Smearing bounds for a quantum plasma of four species

Point charges Z fill space on a rigid background of charge density −3/(4πr_s³), with Coulomb forces, in Hartree units. We bound the ground-state energy per particle, ε, at r_s = 0.08, 0.3, 1 and 4.

Species | Fixed share | Z | Mass | Statistics
A | 0.4 | 1 | 1 | Fermi, two flavours
B | 0.1 | 2 | 2 | Bose
C | 0.2 | 4 | 3 | Bose
D | 0.3 | 5 | 5 | Bose

Bounds are rounded outwards (lower ones down, upper ones up) unless marked ≈, and each species' trial energy is rounded up. Gaps come from the printed numbers.

Following Lieb and Narnhofer, smear each charge over a radius R, with a share Q(y) of it within yR. By Newton's theorem that lowers the repulsion, and with the self-energies Z²α/R added the electrostatic energy is positive. Here α = (1 + ∫₀¹Q²/y² dy)/2. The background costs ZβR²/(2r_s³) more, with β = ∫₀¹y² dQ. The best R = r_s∛(Zα/β) bounds the potential energy by −cZ^(5/3)/r_s, where c = (3/2)∛(α²β).

(a) The density ∝ (1 + 5y²)(1 − y³)/y² has Q = (12/19)y + (20/19)y³ − (3/19)y⁴ − (10/19)y⁶, so Q²/y² = 144/361 + (480/361)y² − (72/361)y³ + (400/361)y⁴ − (360/361)y⁵ + (9/361)y⁶ − (400/361)y⁷ + (60/361)y⁸ + (100/361)y¹⁰. Then 2α = 1 + 144/361 + 160/361 − 18/361 + 80/361 − 60/361 + 9/2527 − 50/361 + 20/1083 + 100/3971 = 146464/83391, and β = 4/19 + 12/19 − 2/19 − 15/38 = 13/38. So ∛(α/β) = 1.369 and c ≤ 0.9621.

(b) The density ∝ (1 + 2y)(1 − y)²/y has Q = (10/3)y² − 5y⁴ + (8/3)y⁵, so Q²/y² = (100/9)y² − (100/3)y⁴ + (160/9)y⁵ + 25y⁶ − (80/3)y⁷ + (64/9)y⁸. Then 2α = 1 + 100/27 − 20/3 + 80/27 + 25/7 − 10/3 + 64/81 = 1150/567, and β = 5/3 − 10/3 + 40/21 = 5/21. So ∛(α/β) = 1.621 and c ≤ 0.9385.

(c) The density ∝ (1 + y²)(1 − y²)/y has Q = (3/2)y² − (1/2)y⁶, so Q²/y² = (9/4)y² − (3/2)y⁶ + (1/4)y¹⁰. Then 2α = 1 + 3/4 − 3/14 + 1/44 = 120/77, and β = 3/4 − 3/8 = 3/8. So ∛(α/β) = 1.276 and c ≤ 0.9160.

The uniform ball has α = β = 3/5 and c = 9/10, the best of these. Here ⟨Z^(5/3)⟩ = 0.4 + 0.1 × 3.1748 + 0.2 × 10.079 + 0.3 × 14.620 = 7.1193, which one radius for all would raise to ∛(⟨Z²⟩²⟨Z⟩) = ∛(11.5² × 2.9) = 7.2655. Ideal Fermi seas bound the kinetic energy by (0.4 × 0.29497)/r_s² ≈ 0.11799/r_s². From above, fermions take the best of a Fermi sea, a polarized one and a polarized determinant of Gaussians on a bcc lattice while bosons take a Bogoliubov state or a bcc crystal of Gaussians. The species are either mixed but independent, or apart in neutral domains, and the table has each one's energy per particle.

r_s | 0.08 | 0.3 | 1 | 4
ε ≥, uniform balls of one radius | −63.31 | −20.49 | −6.421 | −1.628
ε ≥, (a) | −67.19 | −21.53 | −6.732 | −1.705
ε ≥, (b) | −65.09 | −20.97 | −6.564 | −1.663
ε ≥, (c) | −63.09 | −20.43 | −6.404 | −1.623
ε ≥, uniform balls with R ∝ ∛Z | −61.66 | −20.05 | −6.290 | −1.595
A mixed | 43.14 (sea) | 2.49 (sea) | 0.059 (sea) | −0.046 (crystal)
B mixed | −5.11 (Bogoliubov) | −1.54 (crystal) | −0.772 (crystal) | −0.242 (crystal)
C mixed | −33.70 (crystal) | −14.05 (crystal) | −4.967 (crystal) | −1.355 (crystal)
D mixed | −83.79 (crystal) | −28.47 (crystal) | −9.434 (crystal) | −2.493 (crystal)
ε ≤, mixed | −15.13 | −10.50 | −3.877 | −1.061
A apart | 166.93 (sea) | 10.76 (sea) | 0.647 (sea) | −0.045 (sea)
B apart | −11.36 (Bogoliubov) | −3.43 (Bogoliubov) | −1.360 (crystal) | −0.523 (crystal)
C apart | −42.51 (Bogoliubov) | −19.57 (crystal) | −7.292 (crystal) | −2.040 (crystal)
D apart | −97.57 (crystal) | −34.53 (crystal) | −11.595 (crystal) | −3.086 (crystal)
ε ≤, apart | 27.87 | −10.31 | −4.814 | −1.404
best gap/(0.9⟨Z^(5/3)⟩/r_s) | 58% | 45% | 23% | 12%

With each species in its own neutral domain, the kinetic bound becomes 0.44198/r_s², so ε ≥ −11.04 at r_s = 0.08. That exceeds the upper bound, so there they don't separate in that way.